Counting the levels of a Klapisch-type model potential

In the continuum in three dimensions, H = −½∇² + V(r) in atomic units, with V(r) = −(1 + 4e^(−4r) + 10r e^(−2r))/r. For E = −0.0053, −0.009 and −0.02, limit the number N(ℓ) of levels below E with angular momentum ℓ, and the total Σ(2ℓ + 1)N(ℓ).

Limits and their constants are rounded outwards to the digits shown (lower ones down, upper ones up), before being turned into whole counts; bounds on q may have an extra margin. The tables' limits and the percentages come from the printed numbers.

In t = ln r, N(ℓ) counts the levels of −d²/dt² − q below −λ², where λ = ℓ + ½ and q = r²(E − V)/0.5. At E = −0.0053, q = r(2 − 0.0106r + 20r e^(−2r) + 8e^(−4r)), which peaks at r ≈ 94 and vanishes at 189. As q ≤ 94.34 ≤ 10.5², only ℓ ≤ 9 can count (Hardy). Each nodal interval needs its own share of ∫q₊^p dt, where q₊ = max(q, 0) (Bargmann for p = 1, otherwise Glaser–Martin–Grosse–Thirring):
∫q₊ dt ≈ 195.68, times 1/2, gives N ≤ 97.84/λ
∫q₊² dt ≈ 11902, times 3/16, gives N ≤ 2232/λ³
∫q₊⁴ dt ≈ 7.2421×10⁷, times 945/8192, gives N ≤ 8355000/λ⁷
∫√q₊ dt ≈ 33.766, times 2/π, gives N ≤ 21.50, as V is monotonic (Calogero–Cohn)
Solvable wells in t, with y ∝ r^b, give both limits. Morse's c + A(2y − y²) has ⌈(√A − √(λ² − c))/|b| − ½⌉ levels. A negative count means none. Interval arithmetic proves:
(a) Aimed at ℓ = 0, y = r/94 allows q ≥ 94(2y − y²), so N ≥ ⌈9.195 − λ⌉.
(b) Aimed at ℓ = 6, y = r/94 allows q ≤ 3.39 + 91(2y − y²), so N ≤ ⌈9.040 − √(λ² − 3.39)⌉ for λ² > 3.39.
(c) Aimed at ℓ = 0, y = (r/87)^(3/4) allows q ≤ 96(2y − y²), so N ≤ ⌈12.564 − 4λ/3⌉.
The table has the three integral limits that depend on λ, which are to be rounded down, and the lettered ones, which are to be rounded up. Then come the range that all the limits prove, Calogero and Cohn's included, and the true N from a validated node count.
ℓ | p=1 | p=2 | p=4 | (a) | (b) | (c) | proved | N
0 | 195.7 | 17900 | 1070000000 | 8.69 | none | 11.90 | 9–12 | 10
1 | 65.3 | 662 | 489000 | 7.69 | none | 10.57 | 8–11 | 9
2 | 39.2 | 143 | 13700 | 6.69 | 7.35 | 9.24 | 7–8 | 7
3 | 27.96 | 52.1 | 1300 | 5.69 | 6.07 | 7.90 | 6–7 | 6
4 | 21.8 | 24.5 | 224 | 4.69 | 4.94 | 6.57 | 5 | 5
5 | 17.8 | 13.5 | 54.9 | 3.69 | 3.86 | 5.24 | 4 | 4
6 | 15.1 | 8.13 | 17.1 | 2.69 | 2.81 | 3.90 | 3 | 3
7 | 13.1 | 5.30 | 6.26 | 1.69 | 1.77 | 2.57 | 2 | 2
8 | 11.6 | 3.64 | 2.61 | 0.69 | 0.75 | 1.24 | 1 | 1
9 | 10.3 | 2.61 | 1.20 | −0.31 | −0.27 | −0.10 | 0 | 0
The total, 289, is bracketed by 9 + 24 + 35 + 42 + 45 + 44 + 39 + 30 + 17 = 285 and 12 + 33 + 40 + 49 + 45 + 44 + 39 + 30 + 17 = 309. For ℓ ≤ 9, Bargmann alone allows 1917, and all the integrals 900. Numerically, as λ rises from ½, N drops at λ ≈ 1.07, 1.78, 2.31, 3.22, 4.21, 5.21, 6.21, 7.21, 8.21 and 9.21. These have Σλ ≈ 48.64 and Σλ³ ≈ 2218, which are 50% and 99% of their Lieb–Thirring limits, 97.84 and 2232.

At E = −0.009, q = r(2 − 0.018r + 20r e^(−2r) + 8e^(−4r)), which peaks at r ≈ 56 and vanishes at 111. As q ≤ 55.56 ≤ 7.5², only ℓ ≤ 6 can count. The integrals are about 118.11, 4150.3, 8710500 and 26.671, so N ≤ 59.06/λ, 778.2/λ³, 1005000/λ⁷ and 16.98.
(a) Aimed at ℓ = 4, y = r/56 allows q ≥ −1.82 + 57(2y − y²), so N ≥ ⌈7.049 − √(λ² + 1.82)⌉.
(b) Aimed at ℓ = 0, y = r/51 allows q ≥ 51(2y − y²), so N ≥ ⌈6.641 − λ⌉.
(c) Aimed at ℓ = 4, y = r/56 allows q ≤ 2.98 + 53(2y − y²), so N ≤ ⌈6.781 − √(λ² − 2.98)⌉ for λ² > 2.98.
(d) Aimed at ℓ = 0, y = (r/51)^(3/4) allows q ≤ 57(2y − y²), so N ≤ ⌈9.567 − 4λ/3⌉.
ℓ | p=1 | p=2 | p=4 | (a) | (b) | (c) | (d) | proved | N
0 | 118.2 | 6230 | 129000000 | 5.61 | 6.14 | none | 8.91 | 7–9 | 8
1 | 39.4 | 231 | 58900 | 5.03 | 5.14 | none | 7.57 | 6–8 | 7
2 | 23.7 | 49.9 | 1650 | 4.20 | 4.14 | 4.98 | 6.24 | 5 | 5
3 | 16.9 | 18.2 | 157 | 3.29 | 3.14 | 3.74 | 4.91 | 4 | 4
4 | 13.2 | 8.54 | 26.9 | 2.35 | 2.14 | 2.63 | 3.57 | 3 | 3
5 | 10.8 | 4.68 | 6.61 | 1.38 | 1.14 | 1.56 | 2.24 | 2 | 2
6 | 9.09 | 2.84 | 2.06 | 0.41 | 0.14 | 0.52 | 0.91 | 1 | 1
The total, 144, is bracketed by 7 + 18 + 25 + 28 + 27 + 22 + 13 = 140 and 9 + 24 + 25 + 28 + 27 + 22 + 13 = 148.

At E = −0.02, q = r(2 − 0.04r + 20r e^(−2r) + 8e^(−4r)), which peaks at r ≈ 25 and vanishes at 50.0. As q ≤ 25.01 ≤ 5.5², only ℓ ≤ 4 can count. The integrals are about 57.000, 868.05, 358130 and 18.968, so N ≤ 28.51/λ, 162.8/λ³, 41320/λ⁷ and 12.08.
(a) Aimed at ℓ = 0, y = r/25 allows q ≥ 25(2y − y²), so N ≥ ⌈4.500 − λ⌉.
(b) Aimed at ℓ = 3, y = r/25 allows q ≤ 3.1 + 22(2y − y²), so N ≤ ⌈4.191 − √(λ² − 3.1)⌉ for λ² > 3.1.
(c) Aimed at ℓ = 0, y = (r/21)^(3/4) allows q ≤ 29(2y − y²), so N ≤ ⌈6.681 − 4λ/3⌉.
ℓ | p=1 | p=2 | p=4 | (a) | (b) | (c) | proved | N
0 | 57.1 | 1310 | 5290000 | 4.00 | none | 6.02 | 4–7 | 6
1 | 19.1 | 48.3 | 2420 | 3.00 | none | 4.69 | 3–5 | 4
2 | 11.5 | 10.5 | 67.7 | 2.00 | 2.42 | 3.35 | 2–3 | 3
3 | 8.15 | 3.80 | 6.43 | 1.00 | 1.17 | 2.02 | 1–2 | 2
4 | 6.34 | 1.79 | 1.11 | 0.00 | 0.05 | 0.69 | 0–1 | 1
The total, 56, is bracketed by 4 + 9 + 10 + 7 = 30 and 7 + 15 + 15 + 14 + 9 = 60.

Where the rounded working above lands on a short decimal, the bound is taken one unit further out, to allow for the digits not shown.